Temple and Schur bounds for Mn₄ as a centred triangle

Site 1 is Mn⁴⁺ (s = 3/2); sites 2, 3, 4 are Mn³⁺ (s = 2). H = Σ J Sᵢ·Sⱼ over 6 bonds (model values, cm⁻¹):
J = 20 on 1–3, 1–4
J = 15 on 1–2
J = −8 on 2–3, 2–4, 3–4
Bound E(S), the lowest energy of total spin S, and find the ground state's spin.

Bounds are rounded outwards (lower ones down, upper ones up), and the squared elements w and the terms of Schur's sum are rounded up. Errors and differences come from the printed numbers.

With S(…) summing spins, H is H₀ = −8 S₂·S₄ − 8 S(2,4)·S₃ + 20 S₁·S(2,3,4) plus V = −5 S₁·S₂. If S(2,4) and S(2,3,4) have spins a and b, H₀ has Kambe's levels ε = −14 b(b+1) + 10 S(S+1) + 34.5. Also −5 S₁·S₂ ≥ −5×(3/2)×2 = −15.

By Weyl, a sector's nth level is at least its nth ε − 15; ρ is this bound for n = 2. Its first Kambe state has ⟨H⟩ = η ≥ E, where each bond of V adds J × projection factors × the dot product of the groups it joins. V's squared elements w to other states follow from 6j symbols, and only nonzero ones are listed. Temple gives E ≥ η − Σw/(ρ − η) if η < ρ. The Schur complement gives E ≥ L if L < ρ and Σ w/(ε − 15 − L) ≤ η − L.

S = 9/2, 10 multiplets: (a, b) = (4, 6) at ε = −306, (3, 5) at −138, (4, 5) at −138, (2, 4) at 2, …
  η = −306 − 5×(1/3)×(−21/2) = −288.5, and ρ = −153.
  To (3, 5) at −138: w = 5²×117/88 < 33.2387
  To (4, 5) at −138: w = 5²×39/88 < 11.0796
  Temple: E ≥ −288.5 − 44.3183/135.5 ≥ −288.828.
  Schur: L = −288.827 works, as 33.2387/135.827 + 11.0796/135.827 ≤ 0.244714 + 0.081572 = 0.326286 ≤ 0.327.

S = 7/2, 14 multiplets: (a, b) = (3, 5) at ε = −228, (4, 5) at −228, (2, 4) at −88, (3, 4) at −88, …
  η = −228 − 5×(3/10)×(−9) = −214.5. The lowest ε is degenerate, so Weyl's E ≥ −243 stands.

Diagonalization certifies −288.78344 ≤ E(9/2) ≤ −288.78343. Errors from that upper end, relative to η − E ≈ −288.5 + 288.78343 = 0.28343, with Schur and Ritz keeping the lowest Kambe states exactly:
  Weyl: ≥ −321 (11367%)
  Temple: ≥ −288.828 (16%)
  1 state: ≥ −288.827 (15%), ≤ −288.5 (100%)
  3 states: ≥ −288.78348 (0.018%), ≤ −288.78267 (0.27%)
  6 states: ≥ −288.78344 (<0.01%), ≤ −288.78343 (<0.01%)
With the true second level, about −132.630, in place of ρ, Temple's formula would give −288.5 − 44.3183/155.87 ≈ −288.78433, an error of 0.32%.

For other spins Weyl gives E(11/2) ≥ −211 from (4, 6), E(5/2) ≥ −173 from (2, 4), E(3/2) ≥ −111 from (1, 3), and no less for the rest. So S = 9/2 is lowest, by between −243 + 288.78343 = 45.78343 and −214.5 + 288.78344 = 74.28344 cm⁻¹.